Binary alloy on the spinel cation lattice, with V₁, V₂, V₄, W, ε_A and ε_B

The infinite spinel cation lattice has sites (1,1,−3), (3,−1,−1) of type A and (0,0,0), (2,2,0), (2,0,2), (0,2,2) of type B, repeated with periods (4,4,0), (4,0,4) and (0,4,4), with metric R² = x² + y² + z². Each site has an occupation n = 0 or 1, and H = Σ V nᵢnⱼ + Σ W nᵢnⱼnₖ, counting each pair once, with couplings labelled by symmetry class. A solute atom also costs ε_A on type A and ε_B on type B. A solute atom has n = 1, and a host atom n = 0. W acts on every image of the equilateral triangle (0,0,0), (2,2,0), (2,0,2) (4/3 per site).

class | R² | example | pairs per site
1 | 8 | (0,0,0) to (2,2,0), B–B | 2
2 | 11 | (−3,1,1) to (0,0,0), A–B | 4
4 | 24 | (0,0,0) to (4,−2,2), B–B | 4

Bound the least energy per site E₀ at each concentration θ from 0 to 1, for (V₁, V₂, V₄, W, ε_A, ε_B) = (20, 15, 2, −3, 0, 7), (12, 8, −4, −3, 9, 0), (20, 7, 1, 7, 5, 0), (8, −1, 2, −1, 0, 1) and (10, 3, 3, 4, 9, 0).

With spatial averages θ = ⟨n⟩, P = ⟨nᵢnⱼ⟩ and T = ⟨nᵢnⱼnₖ⟩, the energy per site is E = 2V₁P₁ + 4V₂P₂ + 4V₄P₄ + (4/3)WT + (1/3)ε_A θ_A + (2/3)ε_B θ_B. An inequality that holds in every state of a small cluster can be averaged over all the cluster's symmetry images. That makes it a linear constraint on these moments in any configuration, periodic or not. Below, a, b, c, … are the values on a cluster's sites, in order, and brackets give the classes of their pairs. Coexisting domains of two structures attain the chord between their points (θ, E). Kanamori's method proves a chord to be E₀ by writing E minus the chord as a sum of nonnegative terms. Overall θ = (θ_A + 2θ_B)/3.

For (20, 15, 2, −3, 0, 7), E = (14/3)θ_B + 40P₁ + 60P₂ + 8P₄ − 4T. A search of periodic cells suggests these structures, with moments (θ_A, θ_B, P₁, P₂, P₄, T):
I: the pure host; (0, 0, 0, 0, 0, 0); θ = 0, E = 0
II: solute atoms on type A and host atoms on type B; (1, 0, 0, 0, 0, 0); θ = 1/3, E = 0
III: solute atoms only where x − y + z ≡ 3, 4, 5 mod 8 (6-site cell, space group R-3m); (1, 1/4, 0, 1/4, 0, 0); θ = 1/2, E = 97/6
IV: host atoms only where x ≡ 0 mod 4 (6-site cell, space group Imma); (1, 1/2, 1/6, 1/2, 1/6, 0); θ = 2/3, E = 121/3
V: host atoms only where x − y + z ≡ 4 mod 8 (6-site cell, space group R-3m); (1, 3/4, 1/2, 3/4, 1/2, 1/4); θ = 5/6, E = 143/2
VI: the pure solute; (1, 1, 1, 1, 1, 1); θ = 1, E = 326/3

On the equilateral triangle a (0,0,0), b (2,2,0), c (2,0,2) [types BBB; all pairs in class 1; abc in T], ⟨ab(1−c) + ac(1−b) + bc(1−a)⟩ = 3P₁ − 3T, so L₁ = P₁ − T ≥ 0.
Chord I–II is exact, as E = 4L₁ + (14/3)θ_B + 36P₁ + 60P₂ + 8P₄ ≥ 0.
On the triangle a (0,0,0), b (−3,1,1), c (0,2,2) [types BAB; ac in class 1; ab, bc in 2], the integer N = a+b+c has ⟨N⟩ = θ_A + 2θ_B and ⟨N²⟩ = θ_A + 2θ_B + 2P₁ + 4P₂, so (N−1)(N−2) ≥ 0 gives L₂ = 1 − θ_A − 2θ_B + P₁ + 2P₂ ≥ 0.
Chord II–III is exact, as E − (97θ − 97/3) = 4L₁ + 30L₂ + (7/3)(1 − θ_A) + 6P₁ + 8P₄ ≥ 0.
On (0,0,0), (−3,1,1) [types BA; in class 2], L₃ = ⟨(1−a)(1−b)⟩ = 1 − θ_A − θ_B + P₂ ≥ 0.
On the tetrahedron a (−2,−2,0), b (0,0,0), c (2,0,2), d (0,2,2) [types BBBB; ab, bc, bd, cd in 1; ac, ad in 4; bcd in T], L₄ = ⟨abd + abc + acd(1−b) + (1−a)(1−b)(1−c)(1−d)⟩ = 1 − 4θ_B + 4P₁ + 2P₄ − T ≥ 0.
On the regular tetrahedron a (0,0,0), b (2,2,0), c (2,0,2), d (0,2,2) [types BBBB], add these lines, whose means follow the arrows:
  −4(a + b + c + d) → −16θ_B
  4(ab + ac + ad + bc + bd + cd) → 24P₁
  −3(abc + abd + acd + bcd) → −12T
Over 2⁴ states the least sum is −4, so L₅ = 1 − 4θ_B + 6P₁ − 3T ≥ 0.
On the tetrahedron a (3,−1,−1), b (0,0,0), c (2,2,0), d (2,0,2) [types ABBB; ab, ac, ad in class 2; bcd in T], L₆ = ⟨abcd + b(1−a)(1−c)(1−d) + (1−a)(1−b)(1−d) + (1−a)(1−b)(1−c)⟩ = 2 − 2θ_A − 3θ_B + 3P₂ + T ≥ 0.
Chord III–IV is exact, as E − (145θ − 169/3) = 25L₃ + 4L₄ + 4L₅ + (35/3)L₆ + (1/3)T ≥ 0.
On the sites of L₁, L₇ = ⟨(1−a)(1−b)(1−c)⟩ = 1 − 3θ_B + 3P₁ − T ≥ 0.
On the tetrahedron a (−2,−2,0), b (0,0,0), c (2,0,2), d (0,2,2) [types BBBB; ab, bc, bd, cd in 1; ac, ad in 4], N = a+b+c+d has ⟨N⟩ = 4θ_B and ⟨N²⟩ = 4θ_B + 8P₁ + 4P₄, so (N−2)(N−3) ≥ 0 gives L₈ = 3 − 8θ_B + 4P₁ + 2P₄ ≥ 0.
On the regular tetrahedron a (0,0,0), b (2,2,0), c (2,0,2), d (0,2,2) [types BBBB; all pairs in class 1], N = a+b+c+d has ⟨N⟩ = 4θ_B and ⟨N²⟩ = 4θ_B + 12P₁, so (N−2)(N−3) ≥ 0 gives L₉ = 3 − 8θ_B + 6P₁ ≥ 0.
Chord IV–V is exact, as E − (187θ − 253/3) = 60L₃ + 4L₇ + 4L₈ + 2L₉ + (7/3)(1 − θ_A) ≥ 0.
On (0,0,0), (4,−2,2) [types BB; in class 4], L₁₀ = ⟨(1−a)(1−b)⟩ = 1 − 2θ_B + P₄ ≥ 0.
On (0,0,0), (2,2,0) [types BB; in class 1], L₁₁ = ⟨(1−a)(1−b)⟩ = 1 − 2θ_B + P₁ ≥ 0.
Chord V–VI is exact, as E − (223θ − 343/3) = 60L₃ + 4L₇ + 8L₁₀ + 28L₁₁ + (43/3)(1 − θ_A) ≥ 0.

The formation energies E − (326/3)θ are −326/9 (II), −229/6 (III), −289/9 (IV) and −343/18 (V). A linear program at fixed θ also bounds E₀, starting from the range that the one-site moments leave each term alone (Fréchet's inequalities). The table gives its bound at the θ of II, III, IV and V as larger clusters are admitted, and the worst gap there, relative to the 362/27 by which II beats a random arrangement with the same θ, which has E = 362/27.

θ | 1/3 | 1/2 | 2/3 | 5/6 | gap
each term alone (Fréchet) | 0 | 1/3 | 91/3 | 139/2 | 118%
plus L on ≤ 3 sites | 0 | 97/6 | 39 | 143/2 | 9.9%
plus L on ≤ 4 sites | 0 | 97/6 | 121/3 | 143/2 | 0

For (12, 8, −4, −3, 9, 0), E = 3θ_A + 24P₁ + 32P₂ − 16P₄ − 4T. The candidates are:
I: θ = 0, E = 0
VII: solute atoms only at (2,4,−2), (0,0,0), (4,−2,2), (−2,2,4), with periods (8,0,0), (0,8,0), (0,0,8) (24-site cell, space group P4₁32); (0, 1/4, 0, 0, 1/8, 0); θ = 1/6, E = −2
VIII: solute atoms only where 2x + y ≡ 0, 6 mod 8 (12-site cell, space group P4₁22); (0, 1/2, 1/6, 0, 1/3, 0); θ = 1/3, E = −4/3
IX: solute atoms only at (−2,0,−2), (4,2,−2), (2,4,−2), (−2,−2,0), (0,0,0), (4,4,0), (4,−2,2), (2,0,2), (0,2,2), (2,−2,4), (−2,2,4), (0,4,4), with periods (8,0,0), (0,8,0), (0,0,8) (24-site cell, space group P4₁32); (0, 3/4, 1/2, 0, 5/8, 1/4); θ = 1/2, E = 1
X: host atoms on type A and solute atoms on type B; (0, 1, 1, 0, 1, 1); θ = 2/3, E = 4
VI: θ = 1, E = 39

On (0,0,0), (2,2,0), (4,−2,2) [types BBB; ab in 1; ac, bc in 4], (a+b−c)(a+b−c−1) ≥ 0 gives L₁₂ = θ_B + P₁ − 2P₄ ≥ 0.
Chord I–VII is exact, as E + 12θ = 4L₁ + 8L₁₂ + 7θ_A + 12P₁ + 32P₂ ≥ 0.
Chord VII–VIII is exact, as E − (4θ − 8/3) = (8/3)L₅ + 8L₁₂ + (5/3)θ_A + 32P₂ + 4T ≥ 0.
On the tetrahedron a (3,−1,−1), b (0,0,0), c (2,2,0), d (2,0,2) [types ABBB; bc, bd, cd in 1; ab, ac, ad in 2; bcd in T], L₁₃ = ⟨abd + abc + acd(1−b) + (1−a)(1−b)(1−c)(1−d)⟩ = 1 − θ_A − 3θ_B + 3P₁ + 3P₂ − T ≥ 0.
Chord VIII–IX is exact, as E − (14θ − 6) = (2/3)L₉ + 8L₁₂ + 4L₁₃ + (7/3)θ_A + 20P₂ ≥ 0.
Chord IX–X is exact, as E − (18θ − 8) = 4L₁₁ + 8L₁₂ + 4L₁₃ + θ_A + 20P₂ ≥ 0.
Chord X–VI is exact, as E − (105θ − 66) = 4L₁ + 32L₃ + (58/3)L₁₁ + (2/3)L₁₂ + (44/3)(1 − P₄) ≥ 0.
The formation energies E − 39θ are −17/2 (VII), −43/3 (VIII), −37/2 (IX) and −22 (X).

For (20, 7, 1, 7, 5, 0), E = (5/3)θ_A + 40P₁ + 28P₂ + 4P₄ + (28/3)T. The candidates are:
I: θ = 0, E = 0
XI: solute atoms only where x + y + z ≡ 0 mod 8 (6-site cell, space group R-3m); (0, 1/4, 0, 0, 0, 0); θ = 1/6, E = 0
II: θ = 1/3, E = 5/3
III: θ = 1/2, E = 26/3
IV: θ = 2/3, E = 23
V: θ = 5/6, E = 47
VI: θ = 1, E = 83

Chord I–XI is exact, as E = (5/3)θ_A + 40P₁ + 28P₂ + 4P₄ + (28/3)T ≥ 0.
On a (0,−2,−2), b (3,−1,−1), c (0,0,0), d (2,2,0), e (2,0,2) [types BABBB; ac, cd, ce, de in 1; ab, bc, bd, be in 2; ad, ae in 4], N = a+b+c+d+e has ⟨N⟩ = θ_A + 4θ_B and ⟨N²⟩ = θ_A + 4θ_B + 8P₁ + 8P₂ + 4P₄, so (N−1)(N−2) ≥ 0 gives L₁₄ = 1 − θ_A − 4θ_B + 4P₁ + 4P₂ + 2P₄ ≥ 0.
Chord XI–II is exact, as E − (10θ − 5/3) = (5/3)L₁₄ + (100/3)P₁ + (64/3)P₂ + (2/3)P₄ + (28/3)T ≥ 0.
Chord II–III is exact, as E − (42θ − 37/3) = (32/3)L₂ + (5/3)L₁₄ + (68/3)P₁ + (2/3)P₄ + (28/3)T ≥ 0.
Chord III–IV is exact, as E − (86θ − 103/3) = 25L₃ + 2L₄ + (16/3)L₅ + L₆ + (79/3)T ≥ 0.
On the sites of L₅, add:
  a + b + c + d → 4θ_B
  −2(ab + ac + ad + bc + bd + cd) → −12P₁
  3(abc + abd + acd + bcd) → 12T
Over 2⁴ states the least sum is 0, so L₁₅ = θ_B − 3P₁ + 3T ≥ 0.
Chord IV–V is exact, as E − (144θ − 73) = 28L₃ + 2L₈ + (62/9)L₉ + (28/9)L₁₅ + (55/3)(1 − θ_A) ≥ 0.
On the sites of L₁, ⟨a(1−b)(1−c) + b(1−a)(1−c) + c(1−a)(1−b)⟩ = 3θ_B − 6P₁ + 3T, so L₁₆ = θ_B − 2P₁ + T ≥ 0.
Chord V–VI is exact, as E − (216θ − 133) = 28L₃ + 4L₁₀ + (176/3)L₁₁ + (28/3)L₁₆ + (127/3)(1 − θ_A) ≥ 0.
The formation energies E − 83θ are −83/6 (XI), −26 (II), −197/6 (III), −97/3 (IV) and −133/6 (V).

For (8, −1, 2, −1, 0, 1), E = (2/3)θ_B + 16P₁ − 4P₂ + 8P₄ − (4/3)T. The candidates are:
I: θ = 0, E = 0
III: θ = 1/2, E = −5/6
IV: θ = 2/3, E = 7/3
V: θ = 5/6, E = 55/6
VI: θ = 1, E = 58/3

On the sites of L₃, L₁₇ = ⟨a(1−b)⟩ = θ_B − P₂ ≥ 0.
On the sites of L₁₄, N = a−b+c+d+e has ⟨N⟩ = −θ_A + 4θ_B and ⟨N²⟩ = θ_A + 4θ_B + 8P₁ − 8P₂ + 4P₄, so N(N−1) ≥ 0 gives L₁₈ = θ_A + 4P₁ − 4P₂ + 2P₄ ≥ 0.
Chord I–III is exact, as E + (5/3)θ = (4/3)L₁ + (16/9)L₁₇ + (5/9)L₁₈ + (112/9)P₁ + (62/9)P₄ ≥ 0.
Chord III–IV is exact, as E − (19θ − 31/3) = 4L₄ + 4L₁₇ + (19/3)(1 − θ_A) + (8/3)T ≥ 0.
On a (0,−2,−2), b (−2,0,−2), c (−2,−2,0), d (0,0,0), e (2,2,0), f (2,0,2), g (0,2,2) [types BBBBBBB], add:
  −3(a + b + c + e + f + g) − 4d → −22θ_B
  ab + ac + ad + bc + bd + cd + de + df + dg + ef + eg + fg → 12P₁
  ae + af + be + bg + cf + cg → 6P₄
  −(abc + efg) → −2T
Over 2⁷ states the least sum is −8, so L₁₉ = 4 − 11θ_B + 6P₁ + 3P₄ − T ≥ 0.
Chord IV–V is exact, as E − (41θ − 25) = 2L₈ + 4L₁₇ + (4/3)L₁₉ + (41/3)(1 − θ_A) ≥ 0.
Chord V–VI is exact, as E − (61θ − 125/3) = (4/3)L₇ + 8L₁₀ + 12L₁₁ + 4L₁₇ + (61/3)(1 − θ_A) ≥ 0.
The formation energies E − (58/3)θ are −21/2 (III), −95/9 (IV) and −125/18 (V).

For (10, 3, 3, 4, 9, 0), E = 3θ_A + 20P₁ + 12P₂ + 12P₄ + (16/3)T. The candidates are:
I: θ = 0, E = 0
XI: θ = 1/6, E = 0
III: θ = 1/2, E = 6
IV: θ = 2/3, E = 43/3
V: θ = 5/6, E = 88/3
VI: θ = 1, E = 157/3

Chord I–XI is exact, as E = 3θ_A + 20P₁ + 12P₂ + 12P₄ + (16/3)T ≥ 0.
Chord XI–III is exact, as E − (18θ − 3) = 3L₁₄ + 8P₁ + 6P₄ + (16/3)T ≥ 0.
On the sites of L₁₉, add:
  −(a + b + c + e + f + g) − 2d → −8θ_B
  ad + bd + cd + de + df + dg → 6P₁
  ae + af + be + bg + cf + cg → 6P₄
  abc + efg → 2T
Over 2⁷ states the least sum is −2, so L₂₀ = 1 − 4θ_B + 3P₁ + 3P₄ + T ≥ 0.
Chord III–IV is exact, as E − (50θ − 19) = 12L₃ + 4L₄ + (4/3)L₂₀ + (5/3)(1 − θ_A) + 8T ≥ 0.
Chord IV–V is exact, as E − (90θ − 137/3) = 12L₃ + 6L₈ + (2/9)L₉ + (16/9)L₁₅ + 15(1 − θ_A) ≥ 0.
Chord V–VI is exact, as E − (138θ − 257/3) = 12L₃ + 12L₁₀ + (92/3)L₁₁ + (16/3)L₁₆ + 31(1 − θ_A) ≥ 0.
The formation energies E − (157/3)θ are −157/18 (XI), −121/6 (III), −185/9 (IV) and −257/18 (V).

The searches whose results were kept took 2 s.